Klein–Gordon levels of a spinless particle in the Pöschl–Teller well, from both sides

In the continuum in three dimensions (ħ = c = 1, unit mass), (E − V)²ψ = (1 − ∇²)ψ with V = −1.2 sech²(0.5r). Bound the lowest positive E for ℓ = 0 and ℓ = 1. Errors are relative to the binding energy 1 − E.

Bounds are rounded outwards (lower ones down, upper ones up). Errors come from the printed numbers.

In each sector, and for any φ(r), completing a square gives 1 − ∇² ≥ M = 1 + φ′ + (2ℓ + 2)φ/r − φ². A solution needs (E − V)² ≥ M somewhere, and V ≤ 0, so E ≥ inf L with L = V + √M. From above, a trial energy E < 1 is at or above the level once ⟨(E − V)²⟩ ≥ 1 + ⟨p²⟩ in some state, so any reduced radial function u gives E ≤ ⟨V⟩ + √(1 + ⟨p²⟩ − ⟨V²⟩ + ⟨V⟩²). From a simple start, and with coefficients from convex optimization, each step adds the term that does best and can be rounded and proved in interval arithmetic, with near ties going to the shorter formula. A few of the others, picked by rank, are compared with it, using unrounded and uncertified optima. The tables give L at a few radii, the lower bound's error, and the time to round and prove it. Errors are measured from the middle of a validated node count's interval.

Take ℓ = 0.
1. With φ = 0.8, M = 1.6/r + 0.36 and L ≥ 0.446, tightest at r ≈ 1.2.
2. Adding r/(4 + r²) removes 64% of the error. That gain would be 92% as large with r e^(−0.5r) and 22% with 1/(1 + r). The constant drops out. With φ = 3.3r/(4 + r²), M = 1 + 9.9/(4 + r²) − 17.49r²/(4 + r²)² and L ≥ 0.539, tightest at r ≈ 1.5.
3. Adding r/(25 + r²) removes 87% of the error. That gain would be 92% as large with r/√(4 + r²) and under 1% with e^(−r). With φ = 2.1r/(4 + r²) + 6.08r/(25 + r²), M = 1 + 6.3/(4 + r²) + 18.24/(25 + r²) − 8.61r²/(4 + r²)² − 25.536r²/((25 + r²)(4 + r²)) − 49.1264r²/(25 + r²)² and L ≥ 0.5851, tightest at r ≈ 1.3 and 4.1.
4. Adding r/√(1 + r²) removes 68% of the error. That gain would be 87% as large with r/(1 + r²) and 2.2% with r e^(−5r). With φ = 2.55r/(4 + r²) + 6.71r/(25 + r²) − 0.171r/√(1 + r²), φ′ + 2φ/r = 2.55(12 + r²)/(4 + r²)² + 6.71(75 + r²)/(25 + r²)² − 0.171(3 + 2r²)/(1 + r²)^(3/2) and L ≥ 0.5899, tightest at r ≈ 1.4 and 3.5.
A node count gives 0.592185 < E < 0.592186.
step | L(0.3) | L(0.76) | L(1.4) | L(2.2) | L(4) | error | time
1 | 1.213 | 0.528 | 0.464 | 0.612 | 0.787 | 36% | 20 ms
2 | 0.650 | 0.595 | 0.541 | 0.587 | 0.807 | 13% | 50 ms
3 | 0.6131 | 0.5958 | 0.5854 | 0.5961 | 0.5858 | 1.7% | 80 ms
4 | 0.5924 | 0.5942 | 0.5900 | 0.5934 | 0.5926 | 0.56% | 0.2 s
u = r e^(−0.8r) has ⟨p²⟩ = 0.64, ⟨V⟩ ≈ −0.6264 and ⟨V²⟩ ≈ 0.5005, so the root is about 1.2377 and E ≤ 0.612 (4.9%). u = r e^(−1.17√(r² + 2.25)) has ⟨p²⟩ ≈ 0.684850, ⟨V⟩ ≈ −0.672925 and ⟨V²⟩ ≈ 0.536764, so the root is about 1.265272 and E ≤ 0.59235 (0.040%). The Schrödinger level, near 0.6644 with its rest mass, is too high by about 18%.

Take ℓ = 1.
1. With φ = 0.4 + 2.3r/(4 + r²), M = 1.6/r + 0.84 + 11.5/(4 + r²) − 1.84r/(4 + r²) − 9.89r²/(4 + r²)² and L ≥ 0.9094, tightest at r ≈ 2.1 and 19.
2. Adding r e^(−r) removes 95% of the error. That gain would be 91% as large with r/(1 + r²). With φ = 0.13 + 3.854r/(4 + r²) − 0.749r e^(−r), M = 0.52/r + 0.9831 + 19.27/(4 + r²) − 1.00204r/(4 + r²) − 3.745e^(−r) + 0.94374r e^(−r) − 22.561316r²/(4 + r²)² + 5.773292r²e^(−r)/(4 + r²) − 0.561001r²e^(−2r) and L ≥ 0.9415, tightest at r ≈ 0.61, 2.0 and 5.0.
3. Adding r/(25 + r²) removes 44% of the error. That gain would be 93% as large with r e^(−0.2r). With φ = 0.3 + 4.33r/(4 + r²) − 1.206r e^(−r) − 2.392r/(25 + r²), φ′ + 4φ/r = 1.2/r + 4.33(20 + 3r²)/(4 + r²)² + 1.206(r − 5)e^(−r) − 2.392(125 + 3r²)/(25 + r²)² and L ≥ 0.94226, tightest at r ≈ 2.1 and 4.3.
A node count gives 0.943219 < E < 0.943220.
step | L(0.7) | L(1.5) | L(2.4) | L(4.1) | L(8) | error | time
1 | 1.2073 | 0.9380 | 0.9124 | 0.9411 | 0.9235 | 60% | 70 ms
2 | 0.9424 | 0.9436 | 0.9423 | 0.9426 | 0.9494 | 3.0% | 0.1 s
3 | 0.94690 | 0.94323 | 0.94249 | 0.94232 | 0.94946 | 1.7% | 0.2 s
u = r² e^(−0.84r) has ⟨p²⟩ = 0.7056, ⟨V⟩ ≈ −0.3318986 and ⟨V²⟩ ≈ 0.1817091, so the root is about 1.2782987 and E ≤ 0.9465 (5.8%). u = r² e^(−0.942√(r² + 1)) has ⟨p²⟩ ≈ 0.74490, ⟨V⟩ ≈ −0.35011 and ⟨V²⟩ ≈ 0.19015, so the root is about 1.29512 and E ≤ 0.9451 (3.3%).

Without the node counts, the best bounds above put the step from one of these levels to the next between 0.3499 and 0.3552.